Gap of an XYZ ferromagnet at its factorizing field on the ruby lattice 3.4.6.4

Spins ½ sit on the ruby lattice 3.4.6.4 (each site has 2 hexagon bonds and 2 triangle bonds). H sums a term h over the bonds: P + (2/3)Q on hexagon bonds and 2P + (4/3)Q on triangle bonds, where P projects on 3|↑↑⟩ − 4|↓↓⟩ and Q on the singlet. Bound the least nonzero level Δ in the limit of large tori.

All bounds are rounded outwards (lower ones down, upper ones up). The percentage width comes from the printed bounds.

In Pauli matrices, h = 5/12 − (61/150)XX′ + (11/150)YY′ + (1/12)ZZ′ − (7/100)(Z + Z′) on hexagon bonds and h = 5/6 − (61/75)XX′ + (11/75)YY′ + (1/6)ZZ′ − (7/50)(Z + Z′) on triangle bonds. The two uniform products of |↑⟩ ± (√3/2)|↓⟩ have zero energy, and overlap by 1/7 per site.

Upper bounds. Call one ground state's spin 0 and the orthogonal spin 1. Then h on hexagon bonds gives 01 the energy 61/75 and 11 the energy 1/25, with amplitude 11/75 for 01 ↔ 10 and −2√3/25 for 01 ↔ 11; h on triangle bonds gives 01 the energy 122/75 and 11 the energy 2/25, with amplitude 22/75 for 01 ↔ 10 and −4√3/25 for 01 ↔ 11. Waves of a few flips become orthogonal to both ground states on large tori. One flip spread evenly over all sites costs 2 × 24/25 + 2 × 48/25 = 144/25. The normalized uniform waves of one flip, two on hexagon bonds and two on triangle bonds have the matrix [[144/25,−4√3/25,−8√3/25], [−4√3/25,613/75,0], [−8√3/25,0,538/75]], whose lowest level gives Δ ≤ 5.55. The best one-flip Bloch wave found gives Δ ≤ 4.30. Bloch waves of all configurations within 1 move of one flip (18 per cell, 0.04 s) give 4.26, and 98.2% of the best one's weight is on single flips. Allowing up to 4 moves gains nothing in the first 3 digits.

Lower bounds come from H² ≥ γH. In H², products of disjoint bonds are ≥ 0, and adjacent ones obey {h,h′} ≥ −c(h + h′), with c set by the worse parity sector of three spins:
hexagon then hexagon, on ↓↑↑, ↑↓↑, ↑↑↓, ↓↓↓: h + h′ = [[52,−25,0,−36], [−25,50,−25,0], [0,−25,52,−36], [−36,0,−36,96]]/75, {h,h′} = [[1350,−1300,1921,−2628], [−1300,1250,−1300,1800], [1921,−1300,1350,−2628], [−2628,1800,−2628,4608]]/5625, c = 0.1464 ≤ 0.147
hexagon then triangle, on ↓↑↑, ↑↓↑, ↑↑↓, ↓↓↓: h + h′ = [[79,−25,0,−72], [−25,75,−50,0], [0,−50,77,−36], [−72,0,−36,144]]/75, {h,h′} = [[2700,−2600,3842,−5256], [−2600,2500,−2600,3600], [3842,−2600,2700,−5256], [−5256,3600,−5256,9216]]/5625, c = 0.2084 ≤ 0.209
triangle then triangle, on ↓↑↑, ↑↓↑, ↑↑↓, ↓↓↓: h + h′ = [[104,−50,0,−72], [−50,100,−50,0], [0,−50,104,−72], [−72,0,−72,192]]/75, {h,h′} = [[5400,−5200,7684,−10512], [−5200,5000,−5200,7200], [7684,−5200,5400,−10512], [−10512,7200,−10512,18432]]/5625, c = 0.2928 ≤ 0.293
Also (2/3)h ≤ h² ≤ h on hexagon bonds and (4/3)h ≤ h² ≤ 2h on triangle bonds. So the weakest bonds, the hexagon ones, are left with γ = 2/3 − 4 × 0.209 − 2 × 0.147 ≈ −0.46, which proves nothing.

Knabe's argument squares the star of bonds at each site, which counts each adjacent pair once and each h² twice. The star of 4 has gap ≥ 0.795. Then the weakest bonds, the triangle ones, are left with γ = 0.795 + 0.795 − 2 ≈ −0.41, which proves nothing.
The triangles of bonds have gap 68/25. Square each instead, correct the count of h², and pay c for the adjacent pairs left over. Then the weakest bonds, the hexagon ones, are left with γ = 2/3 − 4 × 0.209 − 2 × 0.147 ≈ −0.46, which proves nothing.

A semidefinite program instead splits H² − γH, sharing out its nearby products and each P and Q among clusters so that every cluster's operator is ≥ 0:
clusters added | shapes so far | unknown weights | Δ ≥ | seconds
three connected sites | 4 | 12 | 0.264 | 0.04
a site with its neighbours and all their mutual bonds | 5 | 24 | 0.747 | 0.07
loops of 3, 4 and 6 sites | 7 | 36 | 1.94 | 0.1
all connected sets of 4 | 16 | 113 | 1.94 | 0.2
all connected sets of 5 | 42 | 484 | 2.00 | 1
Without the products of disjoint bonds, the last row would give 0.747.

So 2.00 ≤ Δ ≤ 4.26, a width of 53% of the upper bound.